Is Seidl's plan optimal for three electrons with a softened Coulomb repulsion?

On a continuous line, the unit cells from x = 0 to 9 have constant densities ρ = A 0.05, B 0.05, C 0.1, D 0.15, E 0.2, F 0.4, G 0.7, H 0.55, J 0.8. Pairs at distance d repel with w = 1/√(d² + 16). V is the least mean repulsion of any plan, a joint distribution of the 3 positions with density ρ.

Bounds on V are rounded outwards (lower ones down, upper ones up), and percentages come from the printed numbers. Numbers after “at least” are rounded down, and those after “within” up, as is the constant κ.

With ∫xρ = 19.45 and ∫x²ρ = 137.30, the mean d² of a pair is at most (137.30 − 378.3/3) = 11.2, which would need a fixed centre of mass. As w is falling and convex in d², V ≥ 0.575.

The running totals of ρ are 0.05, 0.1, 0.2, 0.35, 0.55, 0.95, 1.65, 2.2, 3. Seidl's plan puts particles where they reach t, t + 1 and t + 2, for t uniform in (0, 1), moving linearly through
t | positions | repulsion, at the unrounded positions
0 | 0, 6.07, 7.64 | 0.486
0.05 | 1, 6.14, 7.73 | 0.514
0.1 | 2, 6.21, 7.82 | 0.546
0.2 | 3, 6.36, 8 | 0.579
0.35 | 4, 6.57, 8.19 | 0.615
0.55 | 5, 6.86, 8.44 | 0.649
0.65 | 5.25, 7, 8.56 | 0.654
0.95 | 6, 7.55, 8.94 | 0.671
1 | 6.07, 7.64, 9 | 0.671
Integrating over t gives V ≤ 0.6210314. The plan would be optimal if w were convex in d, but w is concave below d ≈ 2.83. The tangent at d = 5.09 stays under w down to 0, and using it on that stretch makes w convex and gives V ≥ 0.5970426. The two differ because neighbours come within 1.37.

A plan on cell centres becomes a continuous one, with the same distances, when all particles slide together across their cells. This one gives V ≤ 0.6199:
probability | cells | d | repulsion, rounded
0.05 | AGJ | 6, 8, 2 | 0.1387 + 0.1118 + 0.2236 = 0.4741
0.05 | BHH | 6, 6, 0 | 0.1387 + 0.1387 + 0.2500 = 0.5274
0.1 | CHH | 5, 5, 0 | 0.1562 + 0.1562 + 0.2500 = 0.5624
0.1 | DGJ | 3, 5, 2 | 0.2000 + 0.1562 + 0.2236 = 0.5798
0.05 | DHH | 4, 4, 0 | 0.1768 + 0.1768 + 0.2500 = 0.6036
0.05 | EGJ | 2, 4, 2 | 0.2236 + 0.1768 + 0.2236 = 0.6240
0.15 | EHJ | 3, 4, 1 | 0.2000 + 0.1768 + 0.2425 = 0.6193
0.4 | FGJ | 1, 3, 2 | 0.2425 + 0.2000 + 0.2236 = 0.6661
0.05 | GGJ | 0, 2, 2 | 0.2500 + 0.2236 + 0.2236 = 0.6972

For a lower bound, take any plan and round each coordinate up or down at random, independently and without bias, to a mesh of spacing h. That adds a variance of h²/6 on average, so if w″ ≤ κ the repulsion rises by at most κh²/6 for each pair, or κh²/2 in all. Here w″ peaks at d² = 24, and κ = 0.00317 suffices. Whatever the plan, each cell's weight goes equally to its ends, giving node occupations m. So for any potential u on the nodes, the rounded plan costs at least the mesh bound, Σmu + min(repulsion − Σu), minimized over all their configurations. For h = 1, with an optimal u rounded:
x = 0, 1, 2, 3, 4, 5, 6, 7, 8, 9: m = 0.025, 0.05, 0.075, 0.125, 0.175, 0.3, 0.55, 0.625, 0.675, 0.4; u = 0, 0.0269, 0.059, 0.0971, 0.1409, 0.1878, 0.2185, 0.2231, 0.207, 0.1648
Rounded down, Σmu is 0.56416 and the minimum is 0.0482, with particles at 5, 8 and 8.

Finer meshes, with upper bounds from sliding plans across cells of side h (the best of which stands for V in gap/V), give
h | nodes | mesh bound | κh²/2, rounded up | V ≥ | V ≤ | gap/V | time
1 | 10 | 0.6123 | 0.0016 | 0.6107 | 0.6199 | 1.5% | 0.01 s
1/2 | 19 | 0.61518 | 0.00040 | 0.61478 | 0.61703 | 0.37% | 0.01 s
1/4 | 37 | 0.61587 | 0.00010 | 0.61577 | 0.61632 | 0.089% | 0.03 s
1/8 | 73 | 0.616030 | 0.000025 | 0.616005 | 0.616141 | 0.022% | 0.07 s
1/16 | 145 | 0.616073 | 0.000007 | 0.616066 | 0.616101 | 0.0057% | 0.4 s
1/32 | 289 | 0.6160836 | 0.0000016 | 0.6160820 | 0.6160904 | 0.0014% | 2 s

In the finest mesh plan, particles can coincide, and the centre of mass has variance 0.29, against 0.60 in Seidl's. A particle's mean distance to its nearest neighbour, by its cell, is (uncertified)
cell | A | B | C | D | E | F | G | H | J
Seidl's plan | 5.61 | 4.68 | 3.79 | 2.96 | 2.21 | 1.69 | 1.60 | 1.51 | 1.54
mesh plan | 6.18 | 5.32 | 4.71 | 3.94 | 2.58 | 0.94 | 0.91 | 0.65 | 1.81

The best of these bounds are 0.6160820 ≤ V ≤ 0.6160904, so Seidl's plan is too high by at least 0.80%. Changing the range in w = 1/√(d² + s), and taking the better of the mesh h = 1/16 and the bounds from Seidl's plan:
s | V ≥ | V ≤ | Seidl's plan | which is
1 | 1.2006 | 1.2007 | 1.2007 | optimal, as the tangent at d = 1.28 leaves w unchanged at all its distances
6.25 | 0.84019 | 0.84028 | 0.84285 | too high by at least 0.30%
42.25 | 0.41949 | 0.41952 | 0.42231 | too high by at least 0.66%
144 | 0.241698 | 0.241701 | 0.242587 | too high by at least 0.36%